Boundary terms in a cluster bound for the attractive Hubbard model on the zigzag ladder at n = 1

Spin-½ electrons move on an infinite one-dimensional lattice. The bonds are of two types:
  α (first neighbours): j–(j+1), with t = 1
  β (second neighbours): j–(j+2), with t = 0.8
Each site has four bonds.

  H = −Σ_bonds t T_ij + Σ_sites U d_i,

with T_ij = Σ_σ (c†_iσ c_jσ + h.c.), n_i = n_i↑ + n_i↓ and d_i = n_i↑ n_i↓. Here U = −3. There is n = 1 electron per site, and e is the ground-state energy per site.

Take 4 consecutive sites, numbered 1 to 4. Which equalities between the means of equivalent operators raise its lower bound on e most, starting from equal weights?

Bounds are rounded outwards (lower ones down, upper ones up). Gaps and percentages come from the printed numbers.

Averaging a ground state over the lattice's symmetries keeps its energy and gives equivalent terms equal means. So if a cluster operator h has the same total coefficient, for each type of term, as one cell of H − μ Σ n_i, then e − μ = ⟨h⟩, which is at least the lowest level λ of h over all sectors of particle number and Sᶻ. Each bound has its own best μ, and a cluster's means refer to a mixture of the lowest states of h with the right density. The cluster has the bonds α 12 23 34, β 13 24. Equal weights give
  h = −(1/3)(T_12 + T_23 + T_34) − 0.4(T_13 + T_24) − 0.75(d_1 + d_2 + d_3 + d_4) − μ[0.25(n_1 + n_2 + n_3 + n_4)],
and e ≥ −2.8133 at μ ≈ −0.36. The largest sector has 36 states. Some of the means that should agree are (uncertified)
  d_1 0.580, d_2 0.118;
  T_12 0.721, T_23 1.007;
  n_1 1.444, n_2 0.556.

Upper bounds come from trial states. Uncorrelated sites, filled at random so as to minimize just the on-site terms, have energy −1.5. A BCS state (on-site pair amplitudes up to 0.33) gives e ≤ −2.2909. Matrix-product states of bond dimension 16, 40 and 100 give e ≤ −2.3074, −2.3337 and −2.3382. A gap is the distance from a lower bound to −2.3382, relative to the energy −1.5 + 2.3382 = 0.8382 gained over the uncorrelated sites.

If operators F and G are equivalent in the lattice, a multiple of F − G may be added to h, and the best one forces ⟨F⟩ = ⟨G⟩. Below, operators are averaged over the permutations generated by (1 4)(2 3). We write S_i for the spin at i, P_ij = c†_i↑ c†_i↓ c_j↓ c_j↑ + h.c., X_ij = Σ_σ (c†_iσ c_jσ + h.c.) n_i,−σ and R_kij = c†_k↑ c†_k↓ (c_i↓ c_j↑ + c_j↓ c_i↑) + h.c. For the five types of operator whose means disagree most, among simple ones on up to three orbitals, imposing just the most violated relation gives
  n_1 T_23 − n_2 T_34, with mean 1.139: e ≥ −2.6963;
  n_1 − n_2, with mean 0.888: e ≥ −2.6840;
  n_1 n_2 − n_2 n_3, with mean 0.596: e ≥ −2.7448;
  d_1 T_23 − d_2 T_34, with mean 0.463: e ≥ −2.7029;
  d_1 − d_2, with mean 0.462: e ≥ −2.6789.
Each step below makes such trials and keeps the best, reoptimizing all coefficients.
step | F | G | ⟨F⟩, ⟨G⟩ before | both after | lower bound | its rise as a share of the starting gap
1 | d_1 | d_2 | 0.580, 0.118 | 0.368 | −2.6789 | 28%
2 | R_234 | R_123 | 0.226, −0.160 | 0.173 | −2.6432 | 7.5%
3 | d_2 d_3 | d_1 d_2 | 0.195, 0.068 | 0.141 | −2.6158 | 5.8%
4 | P_23 | P_12 | 0.215, 0.129 | 0.222 | −2.6081 | 1.6%
5 | X_21 | X_23 | 0.277, 0.083 | 0.129 | −2.6024 | 1.2%
6 | T_23 | T_12 | 0.457, 0.400 | 0.425 | −2.5966 | 1.2%
7 | X_24 | X_13 | 0.695, 0.639 | 0.680 | −2.5905 | 1.3%
8 | S_1·S_2 | S_2·S_3 | −0.021, −0.040 | −0.031 | −2.5871 | 0.7%
9 | X_12 | X_21 | 0.169, 0.128 | 0.143 | −2.5855 | 0.3%

At step 3 the largest mismatch, 0.419 between n_1 T_23 and n_2 T_34, would have gained 0.0107, against 0.0274 for the one kept. Steps 2, 3, 4, 5, 7, 8 and 9 bring in operators that h did not contain. Rounded to three decimals, the final certificate, at μ = −1.04, adds to h
  0.501(d_1 − d_2) + 0.101(R_234 − R_123) + 0.144(d_2 d_3 − d_1 d_2) − 0.002(P_23 − P_12) + 0.311(X_21 − X_23) + 0.223(T_23 − T_12) + 0.158(X_24 − X_13) + 0.351(S_1·S_2 − S_2·S_3) + 0.092(X_12 − X_21).
With 0, 1, 2, … electrons the lowest levels are about 0.00, −0.64, −1.545, −1.545, −1.546, −1.545, −1.545, −1.01, −0.92. The proved minimum gives e ≥ −1.5457 − 1.04 = −2.5857. A separate certificate, not shown, has less rounded coefficients, and its own minimum over all particle numbers gives −2.5855.

Optimizing the weights of H's terms imposes 3 relations and gives −2.6683. Whole families, with Y_ij = Σ_σ (c†_iσ c_jσ + h.c.)(n_i,−σ − n_j,−σ)² and S_ij = ½ c†_i σ c_j + h.c. (σ being the Pauli matrices), add to that:
family | more relations | lower bound | share of that gap closed
+ X_ij | 3 | −2.5936 | 23%
+ n_i d_j | 3 | −2.6388 | 8.9%
+ R_kij | 1 | −2.6408 | 8.3%
+ d_i d_j | 1 | −2.6421 | 7.9%
+ n_k T_ij | 1 | −2.6427 | 7.8%
+ n_k S_i·S_j | 1 | −2.6441 | 7.3%
+ n_i n_j | 1 | −2.6478 | 6.2%
+ d_k T_ij | 1 | −2.6498 | 5.6%
+ Y_ij | 1 | −2.6508 | 5.3%
+ P_ij | 1 | −2.6573 | 3.3%
+ S_k·S_ij | 1 | −2.6630 | 1.6%
+ S_i·S_j | 1 | −2.6652 | 0.9%
+ the families on up to two orbitals together | 11 | −2.5837 | 26%
+ the families on up to three orbitals together | 17 | −2.5814 | 26%
The first eight families' largest mismatches at the optimized weights are X_12 0.283 against X_23 0.095; n_2 d_3 0.441 against n_1 d_2 0.226; R_234 0.195 against R_123 −0.176; d_2 d_3 0.189 against d_1 d_2 0.081; n_1 T_23 0.687 against n_2 T_34 0.272; n_2 S_3·S_4 −0.003 against n_1 S_2·S_3 −0.043; n_2 n_3 1.077 against n_1 n_2 0.735; d_1 T_23 0.249 against d_2 T_34 0.120.
The family d_k S_i·S_j, with one relation, gains next to nothing alone and has no row. The last row took 0.1 s from a warm start, and the nine chosen relations reach 98% of its gain over their starting point.

The gap 0.2432 of the best bound splits among the terms of H by the difference of their uncertified means:
term | coefficient per site | mean in the bound | in the best trial state | part of the gap
d_i | −3 | 0.3565 | 0.3673 | −0.0324
T_ij on α bonds | −1 | 0.4276 | 0.7626 | −0.3350
T_ij on β bonds | −0.8 | 1.3553 | 0.5921 | 0.6106

Result: −2.5814 ≤ e ≤ −2.3382, a gap of 29%. The lower bound comes from adding the families on up to three orbitals together, by a separate certificate that is not shown. The best mean-field energy found, −2.2909, is too high by 0.0473 to 0.2905.